Smearing bounds for a quantum plasma of two species

Point charges Z fill space on a rigid background of charge density −3/(4πr_s³), with Coulomb forces, in Hartree units. We bound the ground-state energy per particle, ε, at r_s = 0.06, 0.3, 3 and 6.

Species | Fixed share | Z | Mass | Statistics
A | 0.7 | 1 | 1 | Bose
B | 0.3 | 4 | 8 | Fermi, one flavour

Bounds are rounded outwards (lower ones down, upper ones up), and each species' trial energy is rounded up. Gaps come from the printed numbers.

Following Lieb and Narnhofer, smear each charge over a radius R, with a share Q(y) of it within yR. By Newton's theorem that lowers the repulsion, and with the self-energies Z²α/R added the electrostatic energy is positive. Here α = (1 + ∫₀¹Q²/y² dy)/2. The background costs ZβR²/(2r_s³) more, with β = ∫₀¹y² dQ. The best R = r_s∛(Zα/β) bounds the potential energy by −cZ^(5/3)/r_s, where c = (3/2)∛(α²β).

(a) The density ∝ (1 + 2y)(1 − y²)/y² has Q = (6/7)y + (6/7)y² − (2/7)y³ − (3/7)y⁴, so Q²/y² = 36/49 + (72/49)y + (12/49)y² − (60/49)y³ − (32/49)y⁴ + (12/49)y⁵ + (9/49)y⁶. Then 2α = 1 + 36/49 + 36/49 + 4/49 − 15/49 − 32/245 + 2/49 + 9/343 = 3741/1715, and β = 2/7 + 3/7 − 6/35 − 2/7 = 9/35. So ∛(α/β) = 1.619 and c ≤ 1.0107.

(b) The density ∝ (1 + 5y³) has Q = (2/7)y³ + (5/7)y⁶, so Q²/y² = (4/49)y⁴ + (20/49)y⁷ + (25/49)y¹⁰. Then 2α = 1 + 4/245 + 5/98 + 25/539 = 6003/5390, and β = 6/35 + 15/28 = 99/140. So ∛(α/β) = 0.9235 and c ≤ 0.9046.

(c) The density ∝ (1 + 5y²)(1 − y²)²/y has Q = (4/3)y² + 2y⁴ − 4y⁶ + (5/3)y⁸, so Q²/y² = (16/9)y² + (16/3)y⁴ − (20/3)y⁶ − (104/9)y⁸ + (68/3)y¹⁰ − (40/3)y¹² + (25/9)y¹⁴. Then 2α = 1 + 16/27 + 16/15 − 20/21 − 104/81 + 68/33 − 40/39 + 5/27 = 666112/405405, and β = 2/3 + 4/3 − 3 + 4/3 = 1/3. So ∛(α/β) = 1.351 and c ≤ 0.9123.

The uniform ball has α = β = 3/5 and c = 9/10, the best of these. Here ⟨Z^(5/3)⟩ = 0.7 + 0.3 × 10.0794 = 3.72382, which one radius for all would raise to ∛(⟨Z²⟩²⟨Z⟩) = ∛(5.5² × 1.9) = 3.85916. Ideal Fermi seas bound the kinetic energy by (0.3 × 0.0640498)/r_s² = 0.0192149/r_s². From above, fermions take the best of a Fermi sea and a polarized determinant of Gaussians on a bcc lattice while bosons take a Bogoliubov state or a bcc crystal of Gaussians. The species are either mixed but independent, or apart in neutral domains, and the table has each one's energy per particle.

r_s | 0.06 | 0.3 | 3 | 6
ε ≥, uniform balls of one radius | −52.55 | −11.37 | −1.156 | −0.5784
ε ≥, (a) | −57.40 | −12.34 | −1.253 | −0.6268
ε ≥, (b) | −50.81 | −11.02 | −1.121 | −0.5609
ε ≥, (c) | −51.29 | −11.12 | −1.131 | −0.5657
ε ≥, uniform balls with R ∝ ∛Z | −50.52 | −10.96 | −1.116 | −0.5581
A mixed | −2.35 (Bogoliubov) | −0.62 (Bogoliubov) | −0.079 (Bogoliubov) | −0.0461 (crystal)
B mixed | −72.05 (crystal) | −20.69 (crystal) | −2.420 (crystal) | −1.2339 (crystal)
ε ≤, mixed | −23.26 | −6.64 | −0.781 | −0.4024
A apart | −3.06 (Bogoliubov) | −0.82 (Bogoliubov) | −0.108 (Bogoliubov) | −0.0561 (Bogoliubov)
B apart | −78.79 (crystal) | −23.64 (crystal) | −2.805 (crystal) | −1.4326 (crystal)
ε ≤, apart | −25.77 | −7.66 | −0.917 | −0.4690
best gap/(0.9⟨Z^(5/3)⟩/r_s) | 44% | 30% | 18% | 16%